Seven impenetrable particles of unequal masses

Point particles of masses 1, 2, 1, 1, 4, 2 and 3 keep that order in a hard box of length 1. H = −Σ(1/mᵢ)∂ᵢ², and ψ vanishes at every contact, so this is a billiard in a 7-simplex. Bound its ground energy E, in units of π².

Bounds are rounded outwards (lower ones down, upper ones up). Percentages come from the printed bounds.

Equal masses m are free fermions with E = 140/m, and adding mass lowers E, so 35 ≤ E ≤ 140.

Let s₀, …, s₇ be the gaps. Their product φ is positive, and its local energy Hφ/φ, whose minimum is a lower bound (Barta), is 2/(s₀s₁) + 1/(s₁s₂) + 2/(s₂s₃) + 2/(s₃s₄) + 1/(2s₄s₅) + 1/(s₅s₆) + 2/(3s₆s₇). Apply AM–GM with the weights (8, 3, 6, 6, 3, 5, 5)/36. The resulting monomial is least at s = (8, 11, 9, 12, 9, 8, 10, 5)/72, so π²E ≥ 8×36³/(5⁵·6¹⁵·8²⁴·9¹⁸·10¹⁵·11¹¹·12¹⁵·15⁵)^(1/36), or E ≥ 53.62.

Dropping the kinetic energy of every (k + 1)-th particle turns it into a wall that may stand anywhere. A block between walls costs e/length², and by Hölder the blocks together cost at least (Σ∛e)³. Unequal blocks are triangles and tetrahedra, certified by finite elements. Their e and all cube roots are rounded down.

k | frozen particles | blocks' masses and e | cost
1 | 1, 3, 5, 7 | (2) 1/2; (1) 1; (2) 1/2 | (0.793 + 1 + 0.793)³ ≥ 17.29
1 | 2, 4, 6 | (1) 1; (1) 1; (4) 1/4; (3) 1/3 | (1 + 1 + 0.629 + 0.693)³ ≥ 36.66
2 | 1, 4, 7 | (2, 1) 3.643; (4, 2) 1.821 | (1.538 + 1.221)³ ≥ 21.00
2 | 2, 5 | (1) 1; (1, 1) 5; (2, 3) 2.062 | (1 + 1.709 + 1.272)³ ≥ 63.09
2 | 3, 6 | (1, 2) 3.643; (1, 4) 2.812; (3) 1/3 | (1.538 + 1.411 + 0.693)³ ≥ 48.30
3 | 1, 5 | (2, 1, 1) 11.25; (2, 3) 2.062 | (2.240 + 1.272)³ ≥ 43.31
3 | 2, 6 | (1) 1; (1, 1, 4) 9.474; (3) 1/3 | (1 + 2.115 + 0.693)³ ≥ 55.21
3 | 3, 7 | (1, 2) 3.643; (1, 4, 2) 7.895 | (1.538 + 1.991)³ ≥ 43.94
3 | 4 | (1, 2, 1) 11.72; (4, 2, 3) 4.873 | (2.271 + 1.695)³ ≥ 62.38

Each particle moves in k of its k + 1 rows, so E ≥ 17.29 + 36.66 ≥ 53.95, E ≥ (21.00 + 63.09 + 48.30)/2 ≥ 66.19 and E ≥ (43.31 + 55.21 + 43.94 + 62.38)/3 ≥ 68.28. From above, try Πsᵃ, with a power a for each gap.

gap | adjacent Σ1/m | a | Σ(1/m)/(2a − 1) | mean s
s₀ | 1 | 5/4 | 2/3 | 3.5/30 = 0.117
s₁ | 1 + 1/2 = 3/2 | 3/2 | 3/4 | 4/30 = 0.133
s₂ | 1/2 + 1 = 3/2 | 3/2 | 3/4 | 4/30 = 0.133
s₃ | 1 + 1 = 2 | 7/4 | 4/5 | 4.5/30 = 0.150
s₄ | 1 + 1/4 = 5/4 | 3/2 | 5/8 | 4/30 = 0.133
s₅ | 1/4 + 1/2 = 3/4 | 5/4 | 1/2 | 3.5/30 = 0.117
s₆ | 1/2 + 1/3 = 5/6 | 5/4 | 5/9 | 3.5/30 = 0.117
s₇ | 1/3 | 1 | 1/3 | 3/30 = 0.100

With Σ(2a + 1) = 30 and the fourth column's sum, Dirichlet's integral gives π²E ≤ 29×28×(1793/360)/4. A polynomial factor improves on it:

degree | terms | E ≤ | excess over 68.28 | time
0 | 1 | 102.5 | 50% | 4 ms
1 | 8 | 101.1 | 48% | 4 ms
2 | 36 | 93.37 | 37% | 5 ms
3 | 120 | 91.17 | 34% | 20 ms

So 68.28 ≤ E ≤ 91.17, where the lower bound is that of k = 3. The last trial state has the mean gaps (0.121, 0.140, 0.141, 0.156, 0.132, 0.110, 0.113, 0.087).